Building a superpotential for a Green–Sellin–Zachor potential, one function at a time

In the continuum in three dimensions, H = −½∇² + V(r) in atomic units, with V(r) = −(1 + 5/(1 + 0.5(e^(2r) − 1)))/r. Bound the lowest level E with ℓ = 0 and with ℓ = 1 by factorizing H. Errors are relative to the binding energy.

Bounds are rounded outwards (lower ones down, upper ones up). Errors come from the printed numbers, unless stated otherwise; those marked "under" are worst cases, rounded up.

For ℓ = 0 and any φ(r), let A = d/dr − 1/r + φ. On reduced radial functions H = ½A†A + L, where L = V + ½(φ′ + 2φ/r − φ²), so E ≥ inf L (Barta), as A†A ≥ 0. If the solution of Au = 0 has a finite norm and energy, it gives the upper bound ⟨L⟩. Maximizing inf L is a convex problem. Of 27 candidate terms, each step adds the one that does best and can be rounded and proved in interval arithmetic, with near ties going to the shorter formula. A few of the others, picked by rank, are compared with it, using unrounded and uncertified optima. The tables give each step's bounds, L at a few radii, and the time to round and prove the lower bound. Errors are measured from the middle of the node count's interval.

1. Alone, 1/(1 + r) leaves an error of 20%. Using e^(−r) instead would make it 1.2 times as large, and using a constant instead would make it 1.9 times as large. With φ = 7/(1 + r), L = −1/r + 7/(r(1 + r)) − 28/(1 + r)² − 5/(r(0.5 + 0.5e^(2r))) ≥ −15.7, tightest at r ≈ 0.16. Here u = r (1 + r)⁻⁷.
2. Adding r e^(−r) removes 97% of the error. That gain would be 99% as large with r/√(0.25 + r²), 92% with a constant and under 1% with 1/r. With φ = 6/(1 + r) + 5.87r e^(−r), L = −1/r + 6/(r(1 + r)) − 21/(1 + r)² + 8.805e^(−r) − 2.935r e^(−r) − 35.22r e^(−r)/(1 + r) − 5/(r(0.5 + 0.5e^(2r))) − 17.22845r²e^(−2r) ≥ −13.195, tightest at r ≈ 0 and 0.25. Here u = r (1 + r)⁻⁶ exp(5.87e^(−r) + 5.87r e^(−r)).
3. Adding a constant removes 90% of the error. That gain would be 88% as large with r e^(−4r²), 58% with r e^(−2r) and 5.4% with 1/r. With φ = 2/(1 + r) + 1.83r e^(−r) + 4.0068, L = 3.0068/r − 8.02722312 + 2/(r(1 + r)) − 8.0136/(1 + r) − 3/(1 + r)² + 2.745e^(−r) − 8.247444r e^(−r) − 3.66r e^(−r)/(1 + r) − 5/(r(0.5 + 0.5e^(2r))) − 1.67445r²e^(−2r) ≥ −13.1368, tightest at r ≈ 0.12 and 0.39.
4. Adding r e^(−2r) removes 99% of the error. That gain would be 99% as large with r/√(1 + r²). With φ = 1.097/(1 + r) + 0.687r e^(−r) + 4.90312 + 0.32034r e^(−2r), φ′ = −1.097/(1 + r)² + 0.687(1 − r)e^(−r) + 0.32034(1 − 2r)e^(−2r) and L ≥ −13.130246, tightest at r ≈ 0.071 and 0.26.

A validated node count gives −13.1301479 < E < −13.1301478.
step | lower | error | upper | error | L(0.03) | L(0.11) | L(0.22) | L(0.4) | L(0.8) | time
1 | −15.7 | 20% | −12.79 | 2.6% | 5.1 | −15.0 | −15.1 | −12.0 | −7.1 | 9 ms
2 | −13.195 | 0.49% | −13.1274 | 0.021% | −13.172 | −13.165 | −13.192 | −13.119 | −12.02 | 30 ms
3 | −13.1368 | 0.051% | −13.130130 | 0.00014% | −13.0329 | −13.1364 | −13.1340 | −13.1367 | −13.0360 | 80 ms
4 | −13.130246 | 0.00075% | −13.13014780 | under 8×10⁻⁷% | −13.129365 | −13.130185 | −13.130229 | −13.130143 | −13.12887 | 0.1 s

Refitting without one term multiplies the final unrounded error by 53000 (1/(1 + r)), 390 (r e^(−r)), 330 (a constant) and 68 (r e^(−2r)). At step 4 the dual optimum (uncertified), the lowest-energy distribution that these terms can't rule out, puts probabilities 0.235, 0.658 and 0.107 at r ≈ 0.0727, 0.258 and 0.614. Its ⟨r⟩ ≈ 0.253 and ⟨V⟩ ≈ −30.9 compare with the true 0.253 and −30.9.

For ℓ = 1, L = V + ½(φ′ + 4φ/r − φ²).

1. Alone, 1/(2 + r) leaves an error of 16%. Using e^(−0.2r) instead would make it 2.4 times as large, and using 1/√r instead would make it 7.7 times as large. With φ = 7.1/(2 + r), L = −1/r + 14.2/(r(2 + r)) − 28.755/(2 + r)² − 5/(r(0.5 + 0.5e^(2r))) ≥ −0.686, tightest at r ≈ 0.69. Here u = r² (2 + r)^(−7.1).
2. Adding r e^(−5r) removes 82% of the error. That gain would be 98% as large with r/(1 + r²). With φ = 7.056/(2 + r) − 2.5r e^(−5r), L = −1/r + 14.112/(r(2 + r)) − 28.421568/(2 + r)² − 5/(r(0.5 + 0.5e^(2r))) − 6.25e^(−5r) + 6.25r e^(−5r) + 17.64r e^(−5r)/(2 + r) − 3.125r²e^(−10r) ≥ −0.61, tightest at r ≈ 0.49 and 1.5. Here u = r² (2 + r)^(−7.056) exp(−0.1e^(−5r) − 0.5r e^(−5r)).
3. Adding e^(−5r) removes 48% of the error. That gain would be 56% as large with r e^(−25r²). With φ = 7.023/(2 + r) − 2r e^(−5r) − 0.36e^(−5r), L = −1/r + 14.046/(r(2 + r)) − 28.1727645/(2 + r)² − 5/(r(0.5 + 0.5e^(2r))) − 0.72e^(−5r)/r − 4.1e^(−5r) + 5r e^(−5r) + 2.52828e^(−5r)/(2 + r) + 14.046r e^(−5r)/(2 + r) − 0.0648e^(−10r) − 0.72r e^(−10r) − 2r²e^(−10r) ≥ −0.6022, tightest at r ≈ 0.92.

A validated node count gives −0.59368 < E < −0.59367.
step | lower | error | upper | error | L(0.2) | L(0.59) | L(1.1) | L(1.8) | L(4) | time
1 | −0.686 | 16% | −0.5889 | 0.80% | 1.266 | −0.673 | −0.644 | −0.619 | −0.458 | 10 ms
2 | −0.61 | 2.7% | −0.5923 | 0.23% | −0.131 | −0.608 | −0.607 | −0.607 | −0.452 | 30 ms
3 | −0.6022 | 1.4% | −0.5923 | 0.23% | −0.5751 | −0.5956 | −0.6018 | −0.5994 | −0.4482 | 80 ms

At step 3 the dual optimum (uncertified), the lowest-energy distribution that these terms can't rule out, puts probabilities 0.0864, 0.7531 and 0.1605 at r ≈ 0.307, 0.906 and 1.47. Its ⟨r⟩ ≈ 0.945 and ⟨V⟩ ≈ −3.43 compare with the true 1.21 and −3.20.

These factorizations alone put the excitation energy between 12.5279 and 12.5380.